Gap of a valence-bond solid of spins 3/2, 1 and 2

An infinite chain repeats the sites A, B, C, D, of spins 3/2, 1, 3/2, 2. H = Σhᵢ has P(5/2) on AB, P(5/2) on BC, P(5/2) + 3P(7/2) on CD and 2P(5/2) + P(7/2) on DA, where P(J) projects two neighbours on total spin J. Bound the bulk gap Δ.

All bounds are rounded outwards (lower ones down, upper ones up). The percentage width comes from the printed bounds, as does the percentage after “at least”, which is rounded down.

The ground state Ω has n = 1, 1, 2, 2 spin-½ singlets on AB, BC, CD, DA, which caps J at 3/2, 3/2, 3/2, 3/2, and is unique by the AKLT argument. With x = Sᵢ·Sᵢ₊₁:
AB, BC: J = 1/2, 3/2, 5/2 has x = −5/2, −1, 3/2, so h = (2x + 5)(x + 1)/20
CD: J = 1/2, 3/2, 5/2, 7/2 has x = −9/2, −3, −1/2, 3, so h = −(2x + 9)(x + 3)(x − 10)/210
DA: J = 1/2, 3/2, 5/2, 7/2 has x = −9/2, −3, −1/2, 3, so h = −(2x + 9)(x + 3)(16x − 55)/630

Upper bounds. The single mode ΣuᵢSᵢᶻΩ is orthogonal to Ω. Sᵢᶻ raises a bond's total spin J by at most 1, so the bond costs K|uᵢ − uᵢ₊₁|², with K the product of the top J's probability, the mean squared matrix element and the first penalty. Correlations are ⟨SᵢᶻSⱼᶻ⟩ = (Sᵢ+1)(Sⱼ+1)/3 times −n/(n+2) for each bond between.
bond | J: probability | squared element | K | −n/(n+2)
AB | 1/2: 4/9, 3/2: 5/9 | 3/2 → 5/2: 3/10 | 1/6 | −1/3
BC | 1/2: 4/9, 3/2: 5/9 | 3/2 → 5/2: 3/10 | 1/6 | −1/3
CD | 1/2: 1/2, 3/2: 1/2 | 3/2 → 5/2: 7/10 | 7/20 | −1/2
DA | 1/2: 1/2, 3/2: 1/2 | 3/2 → 5/2: 7/10 | 7/10 | −1/2
For uᵢ = (−1)ⁱ a cell has energy 83/15 and squared norm 120/7, so Δ ≤ 581/1800. Multiplying uᵢ by 1, 3, 3, 1 on A, B, C, D changes these to 256/15 and 6287/105, so Δ ≤ 0.286. Optimizing a plane wave that alters Ω's matrix-product tensors on 1, 2, 3, 4 sites (15, 51, 180, 704 parameters, 4 s) gives Δ ≤ 0.282, 0.2507, 0.2486, 0.2484 at a phase per cell of 0. On 3 sites, waves with Sᶻ = 0, 1, 2 give 0.2486, 0.2486, 0.625.

On three sites the penalized spins of the two bonds overlap by 6j symbols. The lowest sectors of h₁ + h₂ with several states in which both bonds can be penalized:
sites | total spin | bond spins | overlaps | least nonzero level
ABC | 1 | 5/2 × 5/2 | [[1/10]] | 9/10
ABC | 2 | 5/2 × 5/2 | [[3/10]] | 7/10
ABC | 3 | 5/2 × 5/2 | [[3/5]] | 2/5
BCD | 3/2 | 5/2 × 5/2 | [[3/10]] | 7/10
BCD | 5/2 | 5/2 × 5/2,7/2 | [[6√14/35,1/√35]] | 175E³ − 875E² + 1138E − 294 = 0, E = 0.3422
BCD | 7/2 | 5/2 × 5/2,7/2 | [[3√105/35,2√70/35]] | 35E² − 175E + 194 = 0, E = 1.659
CDA | 1 | 5/2 × 5/2 | [[3/10]] | 50E² − 150E + 91 = 0, E = (15 − √43)/10
CDA | 2 | 5/2,7/2 × 5/2,7/2 | [[47/70,4√3/35], [4√3/35,1/35]] | 61250E⁴ − 428750E³ + 969075E² − 779100E + 172872 = 0, E = 0.3559
CDA | 3 | 5/2,7/2 × 5/2,7/2 | [[23/35,6√10/35], [6√10/35,1/7]] | 1225E³ − 8575E² + 17172E − 10248 = 0, E = 1.140
DAB | 3/2 | 5/2 × 5/2 | [[3/10]] | 50E² − 150E + 91 = 0, E = (15 − √43)/10
DAB | 5/2 | 5/2,7/2 × 5/2 | [[6√14/35], [1/√35]] | 175E³ − 700E² + 726E − 196 = 0, E = 0.4270
DAB | 7/2 | 5/2,7/2 × 5/2 | [[3√105/35], [2√70/35]] | 35E² − 140E + 113 = 0, E = (70 − 3√105)/35
Over all sectors, listed or not, the nonzero levels are at least 2/5 on ABC; 0.3422 on BCD; 0.3558 on CDA; 0.427 on DAB. As H² ≥ Σ(hᵢ + hᵢ₊₁)² − Σhᵢ², and h² is at most its largest weight times h, H² ≥ γH holds with γ, set by CD, equal to 0.3422 + 0.3558 − 3, which is not positive.

Lower bounds. Let εₘ be the least nonzero level of m consecutive terms with open ends. Terms more than 1 apart commute, so their products are ≥ 0, and ‖h‖ ≤ 3. Squaring the block and adding its translates, as Knabe did, then gives Δ ≥ (mεₘ − 3)/(m − 1), which no length below makes positive. More flexibly, a semidefinite program makes Σᵢⱼhᵢhⱼ/(m − |i − j|) − γΣhᵢ/m + Y⊗1 − 1⊗Y ≥ 0 on the block, where Y acts on the excited states of m − 1 terms, within each total spin. Over all translates Y cancels and only distant products are missing, so H² ≥ γH and Δ ≥ γ.
m | largest matrix | εₘ ≥ | its total spin and sites | unknowns in Y | γ | seconds
2 | 4 | 0.3422 | 5/2, BCD | 6 | fails (≈ −0.39) | 0.05
3 | 10 | 0.3034 | 2, BCDA | 61 | 0.149 | 0.2
4 | 36 | 0.2877 | 2, BCDAB | 616 | 0.2422 | 0.9
5 | 128 | 0.2840 | 5/2, BCDABC | 7183 | 0.2469 | 61
6 | 451 | 0.2768 | 5/2, BCDABCD | – | not run | 1

What mattered at m = 4. Each version of that inequality is limited by a worst block state (uncertified), whose products at distance 0, 1, … add up to about the best γ, in units of its energy. With Y = 0 it has 16, 44, 23, 17% of its energy on successive terms, whereas Y forces equal shares, on average over where the block starts.
version | % of its energy in the leading parts of h | products by distance | γ
Y = 0 | CD(5/2): 44, DA(5/2): 22, AB(5/2): 17, BC(5/2): 16, the rest: 1 | 1.2267, −1.3348, 0.1522, 0.0030 | 0.0471
no products beyond distance 1 | CD(5/2): 35, AB(5/2): 23, DA(5/2): 20, BC(5/2): 19, the rest: 3 | 1.217, −1.221 | none
full | CD(5/2): 38, BC(5/2): 24, AB(5/2): 22, DA(5/2): 15, the rest: 1 | 1.161, −1.034, 0.112, 0.003 | 0.2422

So 0.2469 ≤ Δ ≤ 0.2484, a width of 0.60% of the upper bound. The bound from the best explicit u above is too high by at least 15%.